XY complete graph of six spins with a mode that reaches two spins

With Pauli matrices X, Y, Z, and no cut-off on the quanta, whose energy is the unit,
H = h + a†a + gV(a + a†), g = 0.5,
h = 0.25(Z₁ + Z₂ + Z₃ + Z₄ + Z₅ + Z₆) − 0.5(X₁X₂ + Y₁Y₂ + X₁X₃ + Y₁Y₃ + X₁X₄ + Y₁Y₄ + X₁X₅ + Y₁Y₅ + X₁X₆ + Y₁Y₆ + X₂X₃ + Y₂Y₃ + X₂X₄ + Y₂Y₄ + X₂X₅ + Y₂Y₅ + X₂X₆ + Y₂Y₆ + X₃X₄ + Y₃Y₄ + X₃X₅ + Y₃Y₅ + X₃X₆ + Y₃Y₆ + X₄X₅ + Y₄Y₅ + X₄X₆ + Y₄Y₆ + X₅X₆ + Y₅Y₆),
V = Z₂ + Z₄.
Enclose the lowest energy E.

Bounds, which may include a small safety margin, are rounded outwards (lower ones down, upper ones up). Gaps come from the printed numbers.

h has the lowest level −9.000. With |A|² = A†A, dropping |a + gV|² leaves h − 0.25V² ≥ −9.425, where
V² = 2 + 2Z₂Z₄.
The bound ignores the commutators
C = [h, V] = i(X₁Y₂ − Y₁X₂ + X₁Y₄ − Y₁X₄ − X₂Y₃ + Y₂X₃ − X₂Y₅ + Y₂X₅ − X₂Y₆ + Y₂X₆ + X₃Y₄ − Y₃X₄ − X₄Y₅ + Y₄X₅ − X₄Y₆ + Y₄X₆),
D = [V, C] = 2(X₁X₂ + Y₁Y₂ + X₁X₄ + Y₁Y₄ + X₂X₃ + Y₂Y₃ + X₂X₅ + Y₂Y₅ + X₂X₆ + Y₂Y₆ + X₃X₄ + Y₃Y₄ + X₄X₅ + Y₄Y₅ + X₄X₆ + Y₄Y₆),
C†C = 16 − 2(Z₁Z₂ + Z₁Z₄ + Z₂Z₃ + Z₂Z₅ + Z₂Z₆ + Z₃Z₄ + Z₄Z₅ + Z₄Z₆) + 4(X₁X₃ + Y₁Y₃ + X₁X₅ + Y₁Y₅ + X₁X₆ + Y₁Y₆ + X₃X₅ + Y₃Y₅ + X₃X₆ + Y₃Y₆ + X₅X₆ + Y₅Y₆) + 8(X₂X₄ + Y₂Y₄) − 2(X₁X₂Y₃Y₄ + X₁Y₂Y₃X₄ + Y₁X₂X₃Y₄ + Y₁Y₂X₃X₄ + X₁X₂Y₄Y₅ + X₁Y₂X₄Y₅ + Y₁X₂Y₄X₅ + Y₁Y₂X₄X₅ + X₁X₂Y₄Y₆ + X₁Y₂X₄Y₆ + Y₁X₂Y₄X₆ + Y₁Y₂X₄X₆ + X₂X₃Y₄Y₅ + X₂Y₃Y₄X₅ + Y₂X₃X₄Y₅ + Y₂Y₃X₄X₅ + X₂X₃Y₄Y₆ + X₂Y₃Y₄X₆ + Y₂X₃X₄Y₆ + Y₂Y₃X₄X₆ + X₂Y₄X₅Y₆ + X₂Y₄Y₅X₆ + Y₂X₄X₅Y₆ + Y₂X₄Y₅X₆) + 4(X₁Y₂X₃Y₄ + Y₁X₂Y₃X₄ + X₁Y₂Y₄X₅ + Y₁X₂X₄Y₅ + X₁Y₂Y₄X₆ + Y₁X₂X₄Y₆ + X₂Y₃X₄Y₅ + Y₂X₃Y₄X₅ + X₂Y₃X₄Y₆ + Y₂X₃Y₄X₆ + X₂X₄Y₅Y₆ + Y₂Y₄X₅X₆).

Eigenstates have ⟨[H, Va]⟩ = ⟨(C − V)a − gV²⟩ = 0. Adding cg times this and its adjoint turns the square into |a + g(1 − c)V − gcC|², and leaves h − g²[(1 + c²)V² − c(1 − c)D + c²C†C]. Its lowest level, a lower bound on E for any c, is at least −9.228 at c = 0.05, −9.126 at 0.1, −9.123 at 0.15, −9.226 at 0.2 and −9.445 at 0.25 (near the best of eleven values tried, 20 ms in all). For c = 0.15 the operator is
h − 0.255625V² + 0.031875D − 0.005625C†C.

The adiabatic bound works with the coordinate q = (a + a†)/2 instead. The zero-point energy of an oscillator of frequency κ gives a†a ≥ (1 − κ²)q² − (1 − κ)/2, and what is left can be minimized at each q. The lowest level of h + qV is concave in q, so it lies above its chords, and its slope is at most 2 in size. At q = −1.2, −1, …, 1.2 it is at least −9.381, −9.266, −9.171, −9.096, −9.043, −9.011, −9.001, −9.011, −9.043, −9.096, −9.178, −9.389, −9.615. With κ = 0.65 the worst piece is −9.001 − 0.05q + 0.5775q² − 0.175, at q ≈ 0.043, so E ≥ −9.178. A finer and wider grid gives −9.126 at κ = 0.75, and a coherent state at q = 0 gives E ≤ −8.999.

Ritz gives −9.0571 with 1 quantum, −9.06140 with 2 and −9.0618351 with 4. From below, E ≥ x if every 64×64 pivot Fₙ = h + n − x − (n + 1)g²VFₙ₊₁⁻¹V is positive, where a completed square shows Fₙ ≥ n/2 for large n. With that and Ritz at 17 quanta, E is in [−9.0618375, −9.0618374] (90 ms). Relative to the shift from h's level (≈ 0.0618) the gaps are 588% (square), 99% (commutator) and 104% (adiabatic).

uncertified means | h | V² | D | C†C
lowest level at c = 0 | −8.98 | 1.80 | 19.49 | 52.87
at c = 0.15 | −9.00 | 1.65 | 19.29 | 56.39
Ritz state, with ⟨a†a⟩ ≈ 0.014 | −8.94 | 1.65 | 19.07 | 57.22

As g varies, with the lower bounds on the left:
g | square | commutator (c) | adiabatic (κ) | E | coherent state
0.125 | −9.026 | −9.008 (0.1) | −9.008 (0.985) | [−9.004, −9.003] | −8.999
0.25 | −9.102 | −9.030 (0.1) | −9.031 (0.94) | [−9.015, −9.014] | −8.999
0.375 | −9.233 | −9.069 (0.1) | −9.076 (0.85) | [−9.034, −9.033] | −8.999
0.5 | −9.425 | −9.123 (0.15) | −9.126 (0.75) | [−9.062, −9.061] | −8.999
0.75 | −10.026 | −9.282 (0.15) | −9.418 (0.25) | [−9.159, −9.158] | −8.999
1 | −11.000 | −10.090 (0.1) | −10.409 (0.1) | [−10.004, −10.003] | −9.928